An image state above a polarizable sheet in a pressing field

A sheet with screening length r₀ = 25 gives v = 0.25/z − 0.25∫₀^∞ e^(−t) dt/(z + 12.5t). In atomic units H = −½ d²/dz² + V on the continuum z > 0, with a hard wall at 0 and V = −v + 0.001z. Enclose E, the lowest level.

Bounds are rounded outwards (lower ones down, upper ones up), and coefficients so as to raise the parabola. Gaps and percentages come from the printed numbers.

Near 0, v ≈ 0.25/z − 0.02 ln(7.018/z), and far out v ≈ 3.125/z² − 78.125/z³. Since V ≥ −0.25/z, the Coulomb level with no nodes, n = 1, gives E ≥ −0.25²/(2·1²) = −1/32. V is concave in z², so it lies below the parabola −0.0177 + 0.0001693z² that touches at z = 9. Its frequency is ω = √0.0003386, so E ≤ −0.0177 + 1.5ω ≤ 0.00991.

The positive function ψ = z (z + 0.44)^(−0.02068) exp(−0.223z) has
  Hψ/ψ = V − 0.0248645 + 0.27/z − 0.05161164/(z + 0.44) − 0.0105538312/(z + 0.44)².
Interval arithmetic shows that this exceeds −0.005 everywhere, so by Barta's theorem E does too.
Some values, each from the unrounded v:
z | z·v | V | parabola | Hψ/ψ
0.2 | 0.235 | −1.18 | −0.0177 | 0.0416
0.6 | 0.218 | −0.363 | −0.0176 | 0.00229
2 | 0.184 | −0.0899 | −0.0170 | −0.00272
3 | 0.168 | −0.0530 | −0.0162 | −0.00373
5 | 0.145 | −0.0240 | −0.0135 | −0.00475
6 | 0.137 | −0.0168 | −0.0116 | −0.00490
10 | 0.112 | −0.00118 | −7.70e-4 | −0.00408
20 | 0.0790 | 0.0160 | 0.0500 | 0.00213
30 | 0.0619 | 0.0279 | 0.135 | 0.0104

Temple's E ≥ ⟨H⟩ − variance/(ρ − ⟨H⟩) needs a floor ρ under all but one level. Counting nodes in a staircase below V gives ρ = 0.0216. The trial φ = z exp(−0.25z) has Hφ = z (−0.03125)exp(−0.25z) + (V + 0.25/z)φ, so ⟨H⟩ ≈ 0.03125 − 0.04091 + 0.00600 = −0.00366, the first term being kinetic, with variance 2.54e-5. Subtracting 2.54e-5/0.0253 gives E ≥ −0.0047.

Lehmann's and Ritz's bounds from z (1 + (α − 0.25)z)exp(−αz), with a geometric sequence of α chosen afresh in each row. The moments (uncertified) are Ritz's, and the variance is that of the mixture with the highest Temple bound. Gaps are relative to the last ⟨v⟩.
functions | first α | ratio | ⟨z⟩ | ⟨v⟩ | variance | lower | upper | gap/⟨v⟩ | seconds, given the α
1 | 0.25 | – | 6.00 | 0.0409 | 2.5e-5 | −0.0047 | −0.0036 | 0.030 | 0.01
2 | 0.24 | 2 | 6.46 | 0.0367 | 6.2e-7 | −0.003933 | −0.003908 | 6.8e-4 | 0.01
3 | 0.24 | 2 | 6.46 | 0.0367 | 4.0e-7 | −0.003922 | −0.003908 | 3.8e-4 | 0.02
5 | 0.3 | 1.3 | 6.46 | 0.0366 | 7.0e-8 | −0.0039128 | −0.0039101 | 7.4e-5 | 0.02
8 | 0.3 | 1.3 | 6.46 | 0.0366 | 4.3e-8 | −0.00391045 | −0.00391019 | 7.1e-6 | 0.03
12 | 0.08 | 1.5 | 6.46 | 0.0366 | 1.0e-9 | −0.003910285 | −0.003910260 | 6.8e-7 | 0.06

So −0.003910285 ≤ E ≤ −0.003910260. Half of the variance comes from z < 1.4 with one function, and from z < 20 with 12. Relative to ⟨v⟩, the earlier lower bounds fall short of the best upper one by 75% (Coulomb) and 3.0% (Barta).

Varying r₀:
r₀ | parabola | lower | upper
8.75 | 0.01486 | 0.005862 | 0.005863
17.5 | 0.01177 | −0.000503 | −0.000501
25 | 0.00991 | −0.003911 | −0.003910
35 | 0.00807 | −0.007024 | −0.007023
70 | 0.00434 | −0.012720 | −0.012718